Building a superpotential for a Martin-type power law for strangeonium, one function at a time

In the continuum in three dimensions, H = −2∇² + V(r), in GeV and GeV⁻¹, for two quarks of mass 0.5, with V(r) = 7r^(1/10) − 8. Bound the lowest level E with ℓ = 2 and with ℓ = 4 by factorizing H. Errors are relative to the kinetic energy.

Bounds are rounded outwards (lower ones down, upper ones up). Errors come from the printed numbers, unless stated otherwise.

For ℓ = 2 and any φ(r), let A = d/dr − 3/r + φ. On reduced radial functions H = 2A†A + L, where L = V + 2(φ′ + 6φ/r − φ²), so E ≥ inf L (Barta), as A†A ≥ 0. If the solution of Au = 0 has a finite norm and energy, it gives the upper bound ⟨L⟩. Maximizing inf L is a convex problem. Of 28 candidate terms, each step adds the one that does best and can be rounded and proved in interval arithmetic, with near ties going to the shorter formula. A few of the others, picked by rank, are compared with it, using unrounded and uncertified optima. The tables give each step's bounds, L at a few radii, and the time to round and prove the lower bound. Errors are measured from the middle of the node count's interval.

1. Alone, r^(1/20) leaves an error of 13%. Using a constant instead would make it 1.1 times as large, and using 1/(20 + r) instead would make it 1.7 times as large. With φ = 0.4r^(1/20), L = 4.84/r^(19/20) − 8 + 6.68r^(1/10) ≥ 0.872, tightest at r ≈ 6.3. Here u = r³ exp(−8r^(21/20)/21).
2. Adding r e^(−0.05r) removes 97% of the error. That gain would be 99% as large with r/√(100 + r²), 51% with 1/(10 + r) and under 1% with 1/r. With φ = 0.137r^(1/20) + 0.0616r e^(−0.05r), L = 1.6577/r^(19/20) − 8 + 6.962462r^(1/10) + 0.8624e^(−0.05r) − 0.00616r e^(−0.05r) − 0.0337568r^(21/20) e^(−0.05r) − 0.00758912r²e^(−0.1r) ≥ 0.9273, tightest at r ≈ 4.5 and 9.0. Here u = r³ exp(−137r^(21/20)/1050 + 24.64e^(−0.05r) + 1.232r e^(−0.05r)).
3. Adding r e^(−0.04r²) removes 60% of the error. That gain would be 30% as large with e^(−0.1r), 7.8% with r e^(−0.5r) and under 1% with 1/r. With φ = 0.1r^(1/20) + 0.06846r e^(−0.05r) + 0.00664r e^(−0.04r²), φ′ = 0.005/r^(19/20) + 0.003423(20 − r)e^(−0.05r) + 0.0002656(25 − 2r²)e^(−0.04r²) and L ≥ 0.9285, tightest at r ≈ 3.3 and 7.8.

A validated node count gives 0.9293000 < E < 0.9293001, with a kinetic energy near 0.425.
step | lower | error | upper | error | L(3) | L(5) | L(7.1) | L(9.7) | L(10) | time
1 | 0.872 | 13% | 0.941 | 2.8% | 1.160 | 0.896 | 0.878 | 0.943 | 0.953 | 8 ms
2 | 0.9273 | 0.47% | 0.929357 | 0.013% | 0.9384 | 0.9277 | 0.9282 | 0.9277 | 0.9280 | 30 ms
3 | 0.9285 | 0.19% | 0.929327 | 0.0063% | 0.92881 | 0.92900 | 0.92853 | 0.92871 | 0.92886 | 70 ms

Refitting without one term multiplies the final unrounded error by 990 (r^(1/20)), 18 (r e^(−0.05r)) and 2.5 (r e^(−0.04r²)). At step 3 the dual optimum (uncertified), the lowest-energy distribution that these terms can't rule out, puts probabilities 0.146 and 0.854 at r ≈ 3.28 and 7.94. Its ⟨r⟩ ≈ 7.26 and ⟨V⟩ ≈ 0.505 compare with the true 7.34 and 0.504.

For ℓ = 4, L = V + 2(φ′ + 10φ/r − φ²).

1. Alone, r^(1/20) leaves an error of 8.4%. Using a constant instead would make it 1.1 times as large, and using 1/(50 + r) instead would make it 1.6 times as large. With φ = 0.4r^(1/20), L = 8.04/r^(19/20) − 8 + 6.68r^(1/10) ≥ 1.311, tightest at r ≈ 10. Here u = r⁵ exp(−8r^(21/20)/21).
2. Adding r/√(400 + r²) removes 97% of the error. That gain would be 97% as large with r/(25 + r²). With φ = 0.184r^(1/20) + 0.5397r/√(400 + r²), L = 3.6984/r^(19/20) − 8 + 6.932288r^(1/10) + 11.8734/√(400 + r²) − 0.3972192r^(21/20)/√(400 + r²) − 0.58255218r²/(400 + r²) − 1.0794r²/(400 + r²)^(3/2) ≥ 1.3474, tightest at r ≈ 8.9 and 15. Here u = r⁵ exp(−92r^(21/20)/525 − 0.5397√(400 + r²)).
3. Adding r e^(−0.2r) removes 90% of the error. That gain would be 60% as large with r e^(−0.04r²). With φ = 0.041r^(1/20) + 0.7533r/√(400 + r²) + 0.04693r e^(−0.2r), φ′ = 0.00205/r^(19/20) + 301.32/(400 + r²)^(3/2) + 0.009386(5 − r)e^(−0.2r) and L ≥ 1.34837, tightest at r ≈ 9.3 and 15.

A validated node count gives 1.348481884 < E < 1.348481886, with a kinetic energy near 0.445.
step | lower | error | upper | error | L(5) | L(8.5) | L(11) | L(14) | L(20) | time
1 | 1.311 | 8.4% | 1.3565 | 1.8% | 1.589 | 1.327 | 1.314 | 1.353 | 1.480 | 9 ms
2 | 1.3474 | 0.24% | 1.348502 | 0.0045% | 1.3786 | 1.3475 | 1.3479 | 1.3476 | 1.3516 | 40 ms
3 | 1.34837 | 0.025% | 1.34848216 | 0.000062% | 1.34933 | 1.34840 | 1.34843 | 1.34840 | 1.35021 | 80 ms

At step 3 the dual optimum (uncertified), the lowest-energy distribution that these terms can't rule out, puts probabilities 0.004, 0.602 and 0.394 at r ≈ 3.01, 9.11 and 15.0. Its ⟨r⟩ ≈ 11.4 and ⟨V⟩ ≈ 0.903 compare with the true 11.4 and 0.903.

These factorizations alone put the excitation energy between 0.41904 and 0.41999.